Confining the equilibrium size of ¹A₁′ in two electrons on six charges 2/3 (centred pentagon)

Two electrons move in the continuum around fixed point charges: X(2), X(3), X(4), X(5) and X(6) go round a regular pentagon, at a distance R from X(1) at its centre. In atomic units Ĥ = h₁ + h₂ + 1/r₁₂ + C/R, with h = −∇²/2 − (2/3)/r_X(1) − (2/3)/r_X(2) − (2/3)/r_X(3) − (2/3)/r_X(4) − (2/3)/r_X(5) − (2/3)/r_X(6). Here C/R is the centres' exact repulsion, so C is 5·(4/9)/1 + 5·(4/9)/1.1756 + 5·(4/9)/1.9021 ≈ 5.281. The point group is D5h, with X(1) at (0, 0, 0)R and X(2) at (1.00, 0, 0)R and the others placed by symmetry. E(R) is the lowest level in ¹A₁′ (totally symmetric). Where is its minimum, with the shape held fixed?

Bounds are rounded outwards (lower ones down, upper ones up), C is rounded down in the bound for small R, and each chord's constant term comes from its rounded slope. Gaps and percentages come from the printed numbers, and the gaps are rounded up.

At each size, h is replaced by certified lower bounds on its levels, and 1/r₁₂ by the smaller (Q r₁₂ Q)⁻¹ on a set Q of orbital pairs. That is Bazley's lower bound on E, and it also gives a ρ below the next level. A normalized ψ of K correlated Gaussians gives the upper bound λ, with residual r = (Ĥ − λ)ψ. For a shift c that makes Ĥ + c positive, (Ĥ − E)(Ĥ − ρ)/(Ĥ + c) ≥ 0. This weighted form of Temple's inequality puts E within the gap μ(ρ + c)/(ρ − λ) of λ, for a certified μ ≥ ⟨r|(Ĥ + c)⁻¹|r⟩, rounded up far enough to cover the rounding of λ. An uncertified scan with a small basis locates the well and guides the choice of sizes. At R = 2.94, where ρ = −0.103 and c = 1.774:

K | λ | weighted gap
8 | −0.5076 | 0.00591·1.671/0.4046 ≤ 0.0245
16 | −0.50953 | 0.00118·1.671/0.40653 ≤ 0.00486
32 | −0.509907 | 0.000187·1.671/0.406907 ≤ 0.000768
64 | −0.5099702 | 1.92×10⁻⁵·1.671/0.4069702 ≤ 0.0000789
128 | −0.50997646 | 2.10×10⁻⁶·1.671/0.40697646 ≤ 0.00000863

The well's lowest upper bound is U = −0.50997646, at R = 2.94. Other sizes, each with its own c, can do with fewer Gaussians where they lie well above that:

R | Bazley | ρ | K | λ | weighted gap | best lower bound L | seconds
1.6 | −0.3618 | 0.490 | 8 | −0.3425 | 0.00501·2.89/0.8325 ≤ 0.0174 | −0.3599 | 11
2.55 | −0.5146 | −0.004 | 32 | −0.503841 | 0.000158·1.796/0.499841 ≤ 0.000568 | −0.504409 | 22
2.85 | −0.5171 | −0.083 | 128 | −0.5097296 | 2.89×10⁻⁶·1.695/0.4267296 ≤ 0.0000115 | −0.5097411 | 110
2.915 | −0.5172 | −0.098 | 128 | −0.50996268 | 1.87×10⁻⁶·1.681/0.41196268 ≤ 0.00000764 | −0.50997032 | 150
2.94 | −0.5171 | −0.103 | 128 | −0.50997646 | 2.10×10⁻⁶·1.671/0.40697646 ≤ 0.00000863 | −0.50998509 | 130
2.958 | −0.5170 | −0.107 | 128 | −0.50996212 | 1.77×10⁻⁶·1.658/0.40296212 ≤ 0.00000729 | −0.50996941 | 140
3.03 | −0.5166 | −0.122 | 128 | −0.50971485 | 2.07×10⁻⁶·1.626/0.38771485 ≤ 0.00000869 | −0.50972354 | 140
3.4 | −0.5105 | −0.184 | 64 | −0.504805 | 2.13×10⁻⁵·1.573/0.320805 ≤ 0.000105 | −0.504910 | 42
5.3 | −0.4571 | −0.311 | 8 | −0.4504 | 0.00746·1.623/0.1394 ≤ 0.0869 | −0.4571 | 12
8 | −0.4121 | −0.355 | 8 | −0.4057 | 0.00739·1.875/0.0507 ≤ 0.2733 | −0.4121 | 11
11 | −0.4655 | −0.466 | 32 | −0.406 | no bound | −0.4655 | 24
22 | −0.4246 | −0.424 | 32 | −0.408 | no bound | −0.4246 | 21
45 | −0.4348 | −0.428 | 8 | −0.4264 | no bound | −0.4348 | 18

Scaling lengths by R turns R²Ĥ into a kinetic energy plus R times a fixed potential, so R²E is concave and lies above its chords. Between sizes a and b, R²(E − U) is therefore at least its own chord less |U|(R − a)(b − R). Give each size with L > U the reach w = R√((L − U)/|U|), rounded down. By Cauchy–Schwarz, E stays above U between two sizes whose reaches add up to more than the step between them:

R | L − U | w | w + next w, against the step
1.6 | 0.15007646 | 0.867 | 1.133 > 0.95
2.55 | 0.00556746 | 0.266 | 0.3272 > 0.3
2.85 | 0.00023536 | 0.0612 | 0.0713 > 0.065
2.915 | 0.00000614 | 0.0101 | —
2.94 | −0.00000863 | no reach | —
2.958 | 0.00000705 | 0.0109 | 0.0783 > 0.072
3.03 | 0.00025292 | 0.0674 | 0.4054 > 0.37
3.4 | 0.00506646 | 0.338 | 2.038 > 1.9
5.3 | 0.05287646 | 1.7 | 5.2 > 2.7
8 | 0.09787646 | 3.5 | 6.74 > 3
11 | 0.04447646 | 3.24 | 12.24 > 11
22 | 0.08537646 | 9 | 26.2 > 23
45 | 0.07517646 | 17.2 | —

For small R, uniting the centres and dropping the electrons' repulsion (1s², charge 4) gives E ≥ −16 + 5.2808/R, which is at least 1.60 up to R = 0.3. Its reach there is 0.61, and 1.477 > 1.3 joins it to R = 1.6. Over R ≤ 45, then, E is lowest between R = 2.915 and 2.958 (±0.73%), which proves a local minimum. The chords there, rounded down to R²E ≥ 4.38538251 − 2.99098287R and 4.41268682 − 3.00027005R, keep E above −0.5099885 and −0.5099853, so that minimum is in [−0.5099885, −0.50997646]. E is at least −0.4121 at R = 8 and down to −0.4264 or less at 45, so a barrier separates the well from the latter size. Scaling a trial function of kinetic energy T from its own size a gives E(R) ≤ T(a/R)² + (λ − T)(a/R). That is weakest between R = 11 and 22, where T = 0.4280 and 0.4439, and keeps E below −0.359 all the way. So the barrier is between 0.09787646 and 0.1509885 high. The minimum is between 0.06553201 and 0.0655441 below separated centres with one 1s electron on a charge 2/3 and one 1s electron on another charge 2/3 (−2/9 − 2/9 = −4/9), a depth known to ±0.0092%. Other ways of breaking up, or of changing shape, may lie lower. Bazley's bounds alone first exceed U at R = 1.6 and 5.3, going outwards.